First hole band in a continuum model of twisted bilayer WS₂ at 4.5°

Take a moiré period of 4.0 nm and a mass of 0.4 mₑ, rounded so that a wave p = (h, j), in reciprocal vectors 60° apart, costs 313|p|² = 313(h² + hj + j²) meV. Summing over g = (1, 0), (−1, 1), (0, −1), and with illustrative couplings, one valley's holes see −30 Σ cos(g·r + 50°) in layer 1 and −30 Σ cos(g·r − 50°) in layer 2. Tunnelling out of layer 2 multiplies by −9 Σ exp(iq·r), over q = (−1/3, −1/3), (2/3, −1/3), (−1/3, 2/3). Bloch vector k has p = k + G + K in layer 1 and k + G − K in layer 2, with K = (1/3, 1/3). G is any reciprocal vector. With bands E₁(k) ≤ E₂(k) ≤ …, bound the first one's width W and the gap Δ = min E₂ − max E₁, and test whether the band is topological.

Bounds not marked as approximate are rounded outwards (lower ones down, upper ones up), scaled squared distances up and margins down. Percentages and bounds on W and Δ come from the printed numbers.

The potential is at least −57.9 and the tunnelling at most 27 in norm, so H ≥ 313|p|² − 84.9. Using that on the waves beyond a cutoff, in the Schur complement, gives a lower matrix to set against Ritz's. At Γ and ±K, combine each wave with its turns by 120°, which takes (1, 0) to (−1, 1), and by 240°, weighted by 1, ωᵐ and ω²ᵐ, with ω = exp(2πi/3). H conserves this rotation index m, and the waves with |p|² ≤ 1/3 give these small matrices:

k | m | layer: diagonal entry | size of coupling | lowest level ≤ | with more waves
Γ | 0 | 1: 313/3 − 30 cos 50° ≈ 85.05; 2: 313/3 − 30 cos 50° ≈ 85.05 | 18 | 67.1 | [64.0, 64.1]
Γ | 1 | 1: 313/3 − 30 cos 170° ≈ 133.88; 2: 313/3 − 30 cos 170° ≈ 133.88 | 9 | 124.9 | [119.2, 119.3]
Γ | 2 | 1: 313/3 − 30 cos 290° ≈ 94.07; 2: 313/3 − 30 cos 290° ≈ 94.07 | 9 | 85.1 | [84.3, 84.4]
K | 0 | 1: 313/3 − 30 cos 50° ≈ 85.05; 2: 0 | 9√3 | −2.7 | [−7.0, −6.9]
K | 1 | 1: 313/3 − 30 cos 290° ≈ 94.07 | – | 94.1 | [92.3, 92.4]
K | 2 | 1: 313/3 − 30 cos 170° ≈ 133.88 | – | 133.9 | [129.1, 129.2]

Inversion with the layers swapped gives −K the levels of K, with the same m. In the whole zone |k| ≤ 1/√3, and one lower matrix serves for all levels below 87 if the omitted waves lie higher:

waves | omitted waves at least | upper − lower for E₁ and E₂ at the corners
24 | 313(√(13/3) − 1/√3)² − 84.9 ≈ 623 | up to about 0.27
42 | 313(√(19/3) − 1/√3)² − 84.9 ≈ 1092 | up to about 0.0014

The symmetry k → −k, the rotations and a mirror with complex conjugation leave 1/12 of the zone, a triangle with corners Γ = (0, 0), M = (1/2, 0) and K = (1/3, 1/3). Cut it into cells, and let μ ≤ E₁ be the lower matrix's least eigenvalue. For any point c, μ − 313|k − c|² is concave in k, so its least value at the corners bounds the whole cell. With rounded entries, four triangles give E₁ ≥ −7.2:

corners | μ there | c | 313 × squared distance to c | least difference
Γ, M, (1/6, 1/6) | 64.0, 9.3, 16.6 | (0.38, 0.06) | 53.5, 3.4, 10.7 | 5.9
(1/6, 1/6), (1/3, 1/12), K | 16.6, 9.6, −7.0 | (0.33, 0.31) | 22.2, 15.9, 0.2 | −7.2
(1/3, 1/12), (5/12, 1/6), K | 9.6, −1.3, −7.0 | (0.33, 0.31) | 15.9, 4.9, 0.2 | −7.2
(1/3, 1/12), M, (5/12, 1/6) | 9.6, 9.3, −1.3 | (5/12, 1/6) | 6.6, 6.6, 0 | −1.3

From above, freeze each cell's lowest state at its centre. Its energy is convex in k, so the corners prove E₁ ≤ 75.3:

corners | frozen state's energy there
Γ, (1/4, 0), (1/12, 1/12) | 75.3, 30.8, 45.3
(1/12, 1/12), (1/4, 0), (1/6, 1/6) | 44.4, 31.3, 18.3
(1/6, 1/6), M, K | 17.6, 16.5, −5.6
(1/4, 0), M, (1/6, 1/6) | 29.8, 12.5, 20.7

E₂ is bounded from below like E₁, after adding to the lower matrix a large multiple of the projector on the centre's lowest state, which has rank one. Conversely, E₁ ≤ −6.97 at K, E₁ ≥ 64.08 at Γ and E₂ ≤ 31.31 at M, so Δ ≤ −32.77 and W ≥ 71.05. The slack is the distance to that, as a share of it. Now bisect the worst cell repeatedly, each half keeping its parent's bound if that is better. Here the corner values and distances aren't rounded.

triangles, at most | min E₁ ≥ | max E₁ ≤ | min E₂ ≥ | W ≤ | slack | time
4 | −7.1 | 75.3 | 26.0 | 82.4 | 16% | 0.1 s
16 | −7.09 | 64.10 | 31.18 | 71.19 | 0.20% | 0.3 s

So 71.05 ≤ W ≤ 71.19 and −32.92 ≤ Δ ≤ −32.77 meV. The bands overlap in energy, so these bounds don't show that band 1 is separate, or decide its Chern number.

As the bias (half of which is added to layer 1, and half taken from the last layer) varies from its 0 meV, these are the lowest state's m and the least margin by which it lies below the next:

bias | Γ | K | −K
0 | 0, by 20 | 0, by 92 | 0, by 92
5 | 0, by 20 | 0, by 97 | 0, by 87
15 | 0, by 18 | 0, by 106 | 0, by 78
40 | 0, by 15 | 0, by 130 | 0, by 57
80 | 0, by 13 | 0, by 169 | 0, by 29